Order of two Bloch levels at k = (1/2, 1/2, 1/2) in a body-centred tetragonal lattice with space group I4̄m2

A particle in the infinite continuum has H = −∇² + V, with

V = −0.6 C₁ − 0.8 C₂ − 0.3 C₃
C₁ = cos x cos z + cos y cos z
C₂ = cos x sin z − cos y sin z
C₃ = cos x cos 3z + cos y cos 3z

The coordinates are the phases bᵢ·r of the conventional cell's reciprocal basis, so ∇² = ∂x² + ∂y² + 0.25∂z², with energies in units of ħ²b₁²/2m. Reciprocal vectors G = (h, j, l) have integer entries with h + j + l even, and |G|² = h² + j² + 0.25l².

At Bloch vectors ±k, with k = (1/2, 1/2, 1/2), sector A is odd under (x, y, z) → (−x, y, z) and (−y, −x, −z). Sector B is even under (−x, y, z), and odd under (−y, x, −z). Bound their lowest levels, E_A and E_B, and Δ = E_B − E_A.

Bounds are rounded outwards (lower ones down, upper ones up), and each term in a sum's upper bound is rounded up. Percentages, and bounds on Δ for this V, come from the printed numbers.

Term by term V ≥ −(0.6×2 + 0.8×2 + 0.3×2) = −3.4, and subdividing the cell proves V ≥ v = −1.81.

Sector A has symmetrized waves of kinetic energy 0.5625, 1.0625, 2.0625, …, of which ten are needed.

function | kinetic energy t | mean square
f₁ = sin(x/2) sin(y/2) sin(z/2) | 0.5625 | 1/8
f₂ = sin(x/2) sin(y/2) sin(3z/2) | 1.0625 | 1/8
f₃ = sin(x/2) sin(y/2) sin(5z/2) | 2.0625 | 1/8
f₄ = sin(3x/2) sin(y/2) cos(z/2) − sin(x/2) sin(3y/2) cos(z/2) | 2.5625 | 1/4
f₅ = sin(3x/2) sin(y/2) sin(z/2) + sin(x/2) sin(3y/2) sin(z/2) | 2.5625 | 1/4
f₆ = sin(3x/2) sin(y/2) cos(3z/2) − sin(x/2) sin(3y/2) cos(3z/2) | 3.0625 | 1/4
f₇ = sin(3x/2) sin(y/2) sin(3z/2) + sin(x/2) sin(3y/2) sin(3z/2) | 3.0625 | 1/4
f₈ = sin(x/2) sin(y/2) sin(7z/2) | 3.5625 | 1/8
f₉ = sin(3x/2) sin(y/2) sin(5z/2) + sin(x/2) sin(3y/2) sin(5z/2) | 4.0625 | 1/4
f₁₀ = sin(3x/2) sin(y/2) sin(7z/2) + sin(x/2) sin(3y/2) sin(7z/2) | 5.5625 | 1/4

C₁f₁ = (1/2) f₁ − (1/2) f₂ − (1/4) f₅ + (1/4) f₇
C₂f₁ = (1/4) f₄ − (1/4) f₆
C₃f₁ = (1/2) f₃ − (1/2) f₈ − (1/4) f₉ + (1/4) f₁₀
Vf₁ = −0.3 f₁ + 0.3 f₂ − 0.15 f₃ − 0.2 f₄ + 0.15 f₅ + 0.2 f₆ − 0.15 f₇ + 0.15 f₈ + 0.075 f₉ − 0.075 f₁₀

So f₁ has energy θ = 0.5625 − 0.3 = 0.2625, and squared couplings (after normalization) w₂ = 0.3² = 0.09, w₃ = 0.15² = 0.0225, w₄ = 0.2²×2 = 0.08, w₅ = 0.15²×2 = 0.045, w₆ = 0.2²×2 = 0.08, w₇ = 0.15²×2 = 0.045, w₈ = 0.15² = 0.0225, w₉ = 0.075²×2 = 0.01125 and w₁₀ = 0.075²×2 = 0.01125. W = V − v is nonnegative with mean 1.51 in f₁, so Cauchy–Schwarz gives W ≥ |Wf₁⟩⟨Wf₁|/⟨f₁, Wf₁⟩ (Aronszajn). This rank-one term lifts the lowest level of −∇² + v from −1.2475 to at least E, for any E between that and the next level, −0.7475, at which Σ w/(t + v − E) ≤ 1.51²/(E + 1.2475) − 1.51. At E = −0.78 the left side is 0.09/0.0325 + 0.0225/1.0325 + 0.125/1.5325 + 0.125/2.0325 + 0.0225/2.5325 + 0.01125/3.0325 + 0.01125/4.5325 ≤ 2.770 + 0.022 + 0.082 + 0.062 + 0.009 + 0.004 + 0.003 = 2.952 and the right is at least 3.367, so E_A ≥ −0.78. V averages −0.15 in f₂, so f₁ + u f₂ has energy (0.2625 + 0.6 u + 0.9125 u²)/(1 + u²), and u = −0.39 gives E_A ≤ 0.15.

Sector B starts at t = 0.5625, 1.0625, 2.0625, …, of which ten are needed.

function | t | mean square
g₁ = cos(x/2) cos(y/2) sin(z/2) | 0.5625 | 1/8
g₂ = cos(x/2) cos(y/2) sin(3z/2) | 1.0625 | 1/8
g₃ = cos(x/2) cos(y/2) sin(5z/2) | 2.0625 | 1/8
g₄ = cos(3x/2) cos(y/2) cos(z/2) − cos(x/2) cos(3y/2) cos(z/2) | 2.5625 | 1/4
g₅ = cos(3x/2) cos(y/2) sin(z/2) + cos(x/2) cos(3y/2) sin(z/2) | 2.5625 | 1/4
g₆ = cos(3x/2) cos(y/2) cos(3z/2) − cos(x/2) cos(3y/2) cos(3z/2) | 3.0625 | 1/4
g₇ = cos(3x/2) cos(y/2) sin(3z/2) + cos(x/2) cos(3y/2) sin(3z/2) | 3.0625 | 1/4
g₈ = cos(x/2) cos(y/2) sin(7z/2) | 3.5625 | 1/8
g₉ = cos(3x/2) cos(y/2) sin(5z/2) + cos(x/2) cos(3y/2) sin(5z/2) | 4.0625 | 1/4
g₁₀ = cos(3x/2) cos(y/2) sin(7z/2) + cos(x/2) cos(3y/2) sin(7z/2) | 5.5625 | 1/4

C₁g₁ = −(1/2) g₁ + (1/2) g₂ − (1/4) g₅ + (1/4) g₇
C₂g₁ = (1/4) g₄ − (1/4) g₆
C₃g₁ = −(1/2) g₃ + (1/2) g₈ − (1/4) g₉ + (1/4) g₁₀
Vg₁ = 0.3 g₁ − 0.3 g₂ + 0.15 g₃ − 0.2 g₄ + 0.15 g₅ + 0.2 g₆ − 0.15 g₇ − 0.15 g₈ + 0.075 g₉ − 0.075 g₁₀

Here θ = 0.5625 + 0.3 = 0.8625, and w₂ = 0.3² = 0.09, w₃ = 0.15² = 0.0225, w₄ = 0.2²×2 = 0.08, w₅ = 0.15²×2 = 0.045, w₆ = 0.2²×2 = 0.08, w₇ = 0.15²×2 = 0.045, w₈ = 0.15² = 0.0225, w₉ = 0.075²×2 = 0.01125 and w₁₀ = 0.075²×2 = 0.01125. Now W has mean 2.11, and E = −0.77 lies between −1.2475 and −0.7475. The sum is 0.09/0.0225 + 0.0225/1.0225 + 0.125/1.5225 + 0.125/2.0225 + 0.0225/2.5225 + 0.01125/3.0225 + 0.01125/4.5225 ≤ 4.000 + 0.023 + 0.083 + 0.062 + 0.009 + 0.004 + 0.003 = 4.184, against 2.11²/0.4775 − 2.11 ≥ 7.213, so E_B ≥ −0.77. V averages 0.15 in g₂, so g₁ + u g₂ has energy (0.8625 − 0.6 u + 1.2125 u²)/(1 + u²), and u = 0.57 gives E_B ≤ 0.70.

So far −0.92 ≤ Δ ≤ 1.48, which leaves the order open. Now let P project on a sector's n functions of least kinetic energy, listed above or not. Ritz's upper bound ignores the rest. Schur's lower bound keeps the couplings to them, but lowers V to −1.81 among them. Aronszajn's lowers W = V + 1.81 ≥ 0 to WP(PWP)⁻¹PW, and also bounds the second level, which Temple's inequality needs.

sector | n | Ritz (upper) | Schur | Aronszajn | Temple | (upper − best lower)/splitting | time
A | 1 | 0.27 | −0.85 | −0.78 | no bound | 186% | 5 ms
A | 3 | 0.12 | −0.14 | −0.10 | −0.73 | 39% | 4 ms
A | 7 | 0.030 | −0.025 | −0.019 | −0.131 | 8.7% | 5 ms
A | 16 | −0.0010 | −0.0037 | −0.0036 | −0.0185 | 0.46% | 5 ms
A | 37 | −0.003022 | −0.003099 | −0.003097 | −0.003950 | 0.013% | 9 ms
A | 84 | −0.00308843 | −0.00308864 | −0.00308864 | −0.00309287 | 3.7×10⁻⁵% | 20 ms
B | 1 | 0.87 | −0.81 | −0.77 | no bound | 291% | 4 ms
B | 3 | 0.69 | 0.26 | 0.31 | no bound | 67% | 4 ms
B | 7 | 0.579 | 0.543 | 0.545 | 0.449 | 6.0% | 4 ms
B | 16 | 0.5624 | 0.5595 | 0.5595 | 0.5391 | 0.51% | 5 ms
B | 37 | 0.560270 | 0.560229 | 0.560230 | 0.559577 | 0.0071% | 8 ms
B | 84 | 0.56023514 | 0.56023506 | 0.56023506 | 0.56023275 | 1.4×10⁻⁵% | 20 ms

Hence 0.56332349 ≤ Δ ≤ 0.56332378, and A is lower. Among all the levels at this k (uncertified), E_A is band 2 and E_B is band 4.

First-order perturbation theory gives Δ = 0.6. Second order gives 0.2625 − 0.09/0.5 − 0.0225/1.5 − 0.125/2 − 0.125/2.5 − 0.0225/3 − 0.01125/3.5 − 0.01125/5 ≈ −0.058 for A, which is provably too low, by about 9.7% of |Δ|. For B it gives 0.8625 − 0.09/0.5 − 0.0225/1.5 − 0.125/2 − 0.125/2.5 − 0.0225/3 − 0.01125/3.5 − 0.01125/5 ≈ 0.542, which is provably too low, by about 3.2% of |Δ|.

With λV in place of V, second order predicts Δ ≈ 0.6 λ.

λ | predicted | certified Δ
−1 | −0.600 | [−0.564, −0.563]
0.25 | 0.150 | [0.149, 0.150]
0.5 | 0.300 | [0.293, 0.294]
1 | 0.600 | [0.563, 0.564]
2 | 1.20 | [1.05, 1.06]
4 | 2.40 | [1.94, 1.95]